Consistent marginals for a spin-½ chain with XIX, YZY and Z terms

Each site n ∈ ℤ has a spin ½, with Pauli matrices Xₙ, Yₙ, Zₙ, and

H = Σₙ [XₙXₙ₊₂ + 0.5 YₙZₙ₊₁Yₙ₊₂ + 1.5 Zₙ].

Bound the ground-state energy per site, e, by requiring a cluster's density matrix to look translation invariant.

Gaps and percentages come from the printed, rounded numbers, unless stated otherwise.

On sites 1…5, sharing each term equally among its copies gives

K = (1/3) (X₁X₃ + X₂X₄ + X₃X₅) + (1/6) (Y₁Z₂Y₃ + Y₂Z₃Y₄ + Y₃Z₄Y₅) + (3/10) (Z₁ + Z₂ + Z₃ + Z₄ + Z₅),

whose translates add up to H. The sectors of K begin at −1.476 for even parity of the number of steps down from all spins up and −1.9655 for odd. So e ≥ −1.966 (bounds are verified and rounded outwards). Averaged over translations, the true state has the same reduced density matrix (marginal) on sites 1…4 and on 2…5, and minimizing ⟨K⟩ under that condition raises the bound to −1.845. To see what matters, each row below requires one more operator to have the same mean on all its copies in the cluster. Each was picked for its gain and simplicity, from up to 13 tried at that step.

operator | copies' means in the previous optimal density matrix | e ≥ | part of the full gain so far | lost if only this row is dropped (from unrounded values)
ZₙZₙ₊₁ | 0.69, 0.55, 0.55, 0.69 | −1.911 | 45% | 0.3%
ZₙZₙ₊₂ | 0.80, 1.00, 0.80 | −1.871 | 79% | 31%
Zₙ | −0.86, −0.76, −0.83, −0.76, −0.86 | −1.848 | 98% | 14%
XₙZₙ₊₁Xₙ₊₂ | 0.407, 0.433, 0.407 | −1.847 | 98% | 1%

The multipliers of these conditions add terms that cancel between translates. Rounded, they give the certificate

K′ = 0.335 X₁X₃ + 0.33 X₂X₄ + 0.335 X₃X₅ + 0.165 Y₁Z₂Y₃ + 0.17 Y₂Z₃Y₄ + 0.165 Y₃Z₄Y₅ − 0.065 Z₁ + 0.255 Z₂ + 1.12 Z₃ + 0.255 Z₄ − 0.065 Z₅ + 0.04 Z₁Z₂ − 0.04 Z₂Z₃ − 0.04 Z₃Z₄ + 0.04 Z₄Z₅ − 0.17 Z₁Z₃ + 0.34 Z₂Z₄ − 0.17 Z₃Z₅ − 0.09 X₁Z₂X₃ + 0.18 X₂Z₃X₄ − 0.09 X₃Z₄X₅.

The sectors of K′ begin at −1.8455 for even parity and −1.8463 for odd. So e ≥ −1.847. The full −1.845 uses all the conditions, in a separate certificate.

Matrix-product states of bond dimension χ give e ≤ −1.680 (χ = 2), −1.808 (χ = 4) and −1.809 (χ = 8 to 32). The best product state found has −1.563, so the correlation energy is about 0.246. The table's three lower bounds impose no condition, equal means for the terms of H, and equal marginals. The gap from the third to −1.809 is given relative to the correlation energy.

cluster | states | no condition | terms of H | marginals | gap | time
1, 2, 3 | 8 | −2.303 | −2.057 | −2.057 | 101% | 0.02 s
1…4 | 16 | −2.057 | −2.057 | −2.057 | 101% | 0.03 s
1…5 | 32 | −1.966 | −1.853 | −1.845 | 15% | 0.04 s
1…6 | 64 | −1.928 | −1.848 | −1.845 | 15% | 0.06 s
1…7 | 128 | −1.906 | −1.828 | −1.825 | 6.5% | 0.5 s

Hence −1.825 ≤ e ≤ −1.809. The lower bound comes from the marginals on sites 1…7, by a separate certificate that is not printed. On sites 1…7, operators outside H close 16% of the gap left at −1.828.

uncertified mean | optimum on 5 spins | on 7 | trial state
XₙXₙ₊₂ | −0.475 | −0.419 | −0.376
YₙZₙ₊₁Yₙ₊₂ | −0.269 | −0.310 | −0.311
Zₙ | −0.824 | −0.834 | −0.852
ZₙZₙ₊₁ | 0.668 | 0.682 | 0.714
ZₙZₙ₊₂ | 0.824 | 0.840 | 0.854
XₙZₙ₊₁Xₙ₊₂ | 0.419 | 0.380 | 0.349

The optimum has entropy 0.43 bits on sites 1…5 but 0.86 on 1…4, a drop that no translation-invariant state can have. On 1…7 the drop is 0.41 bits.

With coefficient g on O = Zₙ, equal marginals within sites 1…6 and freshly optimized trial states with χ ≤ 16 give:

g | e ≥ | e ≤ | product state | gap | ⟨O⟩ at the optimum | in the trial state
0.375 | −1.110 | −1.070 | −1.035 | 114% | −0.338 | −0.217
0.75 | −1.293 | −1.224 | −1.141 | 83% | −0.609 | −0.663
1.5 | −1.845 | −1.809 | −1.563 | 15% | −0.824 | −0.852
2.25 | −2.497 | −2.476 | −2.250 | 9.3% | −0.903 | −0.917
3 | −3.190 | −3.176 | −3.000 | 8.0% | −0.940 | −0.948